A ring of 17 squares around 1/3 of a flux quantum

· · · A B
C D E F G
H I ○ ○ J
K L M N O
P Q · · ·

A flux f = 1/3 threads the hole ○, and the lettered unit squares are field-free, with Neumann walls. Bound the lowest eigenvalue λ₁ of the continuum magnetic Laplacian.

Bounds, including those on the difference between two levels, are rounded outwards (lower ones down, upper ones up). Gaps and that difference come from the printed bounds.

For an upper bound, let ψ have constant modulus, and let its phase change only across the strips from the hole to the outside: E, J, M and N of length 1; AF and HI of length 2. They add like resistors, to Σ1/length = 5, so λ₁ ≤ (2π/3)²/(17×5) ≤ 0.0517.

From below, split ψ into its means on the squares and a remainder, which costs at least π². That gives 1/λ₁ ≤ 1/a + 1/π², where a is the lowest level of the squares' graph Laplacian, with the phase 2π/3 on LM. Less 0.0271, that matrix has these Gaussian pivots:

square | neighbours | diagonal | pivot
A | B F | 1.9729 | 1.973
B | A G | 1.9729 | 1.466
C | D H | 1.9729 | 1.973
D | C E I | 2.9729 | 2.466
E | D F | 1.9729 | 1.567
F | A E G | 2.9729 | 1.653
G | B F J | 2.9729 | 1.195
H | C I K | 2.9729 | 2.315
I | D H L | 2.9729 | 1.657
J | G O | 1.9729 | 1.102
K | H L P | 2.9729 | 2.339
L | I K M Q | 3.9729 | 2.570
M | L N | 1.9729 | 1.584
N | M O | 1.9729 | 1.342
O | J N | 1.9729 | 0.331
P | K Q | 1.9729 | 1.336
Q | L P | 1.9729 | 0.00019

All 17 are positive, so a > 0.0271 and λ₁ ≥ 0.0270. On Crouzeix–Raviart triangles of diameter h:

h | edges | Liu's bound | linear Ritz | gap/Ritz | time
1 | 115 | 0.0295 | 0.0366 | 19% | 10 ms
1/2 | 434 | 0.0313 | 0.0342 | 8.5% | 30 ms
1/4 | 1684 | 0.0320 | 0.0333 | 3.9% | 40 ms
1/8 | 6632 | 0.03242 | 0.03287 | 1.4% | 0.2 s

Given Liu's bound on a higher level, Lehmann–Goerisch with quartic elements encloses two.

f | graph bound | given | λ₁ | λ₂ | strips' bound
1/16 | 0.000999 | λ₃ ≥ 0.447 | 0.001207 to 0.001208 | 0.2038 to 0.2039 | π²/5440 ≤ 0.00182
1/8 | 0.00397 | λ₃ ≥ 0.459 | 0.004809 to 0.004810 | 0.1931 to 0.1932 | π²/1360 ≤ 0.00726
1/4 | 0.0155 | λ₃ ≥ 0.495 | 0.01886 to 0.01887 | 0.1595 to 0.1596 | π²/340 ≤ 0.0291
1/3 | 0.0270 | λ₃ ≥ 0.522 | 0.03263 to 0.03264 | 0.1341 to 0.1342 | 4π²/765 ≤ 0.0517
3/8 | 0.0333 | λ₃ ≥ 0.533 | 0.04038 to 0.04039 | 0.1219 to 0.1220 | 9π²/1360 ≤ 0.0654
7/16 | 0.0427 | λ₃ ≥ 0.546 | 0.05162 to 0.05163 | 0.1063 to 0.1064 | 49π²/5440 ≤ 0.0889
1/2 | 0.0475 | λ₃ ≥ 0.551 | 0.05737 to 0.05738 | 0.09903 to 0.09905 | π²/85 ≤ 0.117

At f = 1/2 they avoid crossing by 0.0416 to 0.0417, and the lower quartic state has these probabilities, in percent and uncertified:

   ·    ·    ·  3.1  2.5
 9.8  8.5  5.8  3.2  1.7
 9.9  8.9    ○    ○  0.3
10.2  8.8  5.2  1.7  0.2
10.5  9.7    ·    ·    ·